(A + E)⊗e pseudo-Jahn–Teller model: lowest level of a sector

A level |s⟩ (σz = −1) and two degenerate levels |i⟩ (σz = +1) are mixed by two degenerate vibrations aᵢ. Their number of quanta, N = Σaᵢ†aᵢ, has no cut-off, and in units of one quantum
H = N + 0.25σz + Σᵢ(|s⟩⟨i| + |i⟩⟨s|)(aᵢ + aᵢ†).
Enclose the lowest energy E among the states that H connects to |s⟩ with no quanta.

Bounds are rounded outwards (lower ones down, upper ones up). Gaps, misses and percentage errors come from the printed numbers.

Rotations and reflections leave one state for each N: (Σaᵢ†²)ʲ on the starting state for N = 2j, and Σaᵢ†|i⟩⟨s| on that for N = 2j+1. Raising an |s⟩ state gives Σaᵢaᵢ† = N + 2 as the squared norm, and lowering it gives N. In this chain d(n) = ⟨n|H|n⟩ and β(n) = ⟨n−1|H|n⟩², counting sites from 0.
d(2j) = 2j − 0.25, β(2j) = 2j.
d(2j+1) = (2j+1) + 0.25 = 2j + 1.25, β(2j+1) = 2j+2.
Thus d = −0.25, 1.25, 1.75, 3.25, 3.75, 5.25, 5.75, 7.25, … and β = 0, 2, 2, 4, 4, 6, 6, 8, ….

For any weight q > 0, a link can lower the energy by at most qψ(n)² + (β/q)ψ(n−1)², by a completed square. So H ≥ diag R, with R(n) = d(n) − q(n) − β(n+1)/q(n+1) and q(0) = 0. The weights q(2j) = 2j and q(2j+1) = 0.8(2j+2) give
R(2j) = 2j − 0.25 − 2j − 1.25 = −1.5,
R(2j+1) = 2j + 1.25 − 0.8(2j+2) − 1 = 0.4j − 1.35.
So R = −1.5, −1.35, −1.5, −0.95, −1.5, … and E ≥ R(0) = −1.5.

Now keep sites 0 to 7 exact. For the tail, q(2j) = 0.8(2j) and q(2j+1) = 0.8(2j+2) give
R(2j) = 2j − 0.25 − 0.8(2j) − 1.25 = 0.4j − 1.5,
R(2j+1) = 2j + 1.25 − 0.8(2j+2) − 1.25 = 0.4j − 1.6.
Beyond site 7, R(n) ≥ R(9) = 0 ≥ x = −1.42, so there the pivots of H − x, eliminated inwards by p(n) = d(n) − x − β(n+1)/p(n+1), are at least q(n). From q(8) = 6.4, rounding down:
p(7): 8.67 − 8/6.4 → 7.42
p(6): 7.17 − 8/7.42 → 6.091
p(5): 6.67 − 6/6.091 → 5.684
p(4): 5.17 − 6/5.684 → 4.114
p(3): 4.67 − 4/4.114 → 3.697
p(2): 3.17 − 4/3.697 → 2.088
p(1): 2.67 − 2/2.088 → 1.712
p(0): 1.17 − 2/1.712 → 0.001
All are positive, so E ≥ −1.42. The state ψ = (50, −41, 28, −15, 7, −3, 1) has Σψ² = 5249 and Σdψ² = −625 + 2101.25 + 1372 + 731.25 + 183.75 + 47.25 + 5.75 = 3816.25, and the links subtract 2(2050√2 + 1148√2 + 420√4 + 105√4 + 21√6 + 3√6) ≥ 11262.8, so ⟨H⟩ ≤ (3816.25 − 11262.8)/5249 ≤ −1.418.

The coupling lowers the level by S = d(0) − E ≈ 1.17. Each row is a separate certificate, whose pivots keep more digits than the worked ones.
last site kept | lower (pivots) | upper (chain cut there) | gap/S | time
1 | −1.55 | −1.10 | 0.38 | 2 ms
2 | −1.45 | −1.30 | 0.13 | 3 ms
4 | −1.422 | −1.410 | 0.010 | 3 ms
6 | −1.41913 | −1.41879 | 2.9e-4 | 3 ms
8 | −1.4190597 | −1.4190540 | 4.9e-6 | 3 ms
10 | −1.419058563 | −1.419058502 | 5.2e-8 | 3 ms

The bound −1.5 misses by 6.9% of S, of which 91.7% is ⟨R⟩ − R(0) and 8.3% the dropped squares. Uncertified, ⟨N⟩ ≈ 0.803 and ⟨σz⟩ ≈ −0.263.

Second-order perturbation theory about site 0 gives −0.25 − 2/1.5 ≈ −1.583, which is too low by 14% of S. Fourth order adds (2/1.5²)(2/1.5 − 2/2) ≈ 0.296, and the sum, −1.287, is too high by 11% of S.

With the couplings scaled by λ, new round weights, and the miss and S taken from each row's upper bound:
λ | bound from the least R | E | its miss/S
0.25 | −0.3500 | [−0.3323, −0.3322] | 22%
0.5 | −0.6000 | [−0.5680, −0.5679] | 10%
1.5 | −2.8000 | [−2.7196, −2.7195] | 3.3%
2 | −4.750 | [−4.486, −4.485] | 6.3%
3 | −9.750 | [−9.495, −9.494] | 2.8%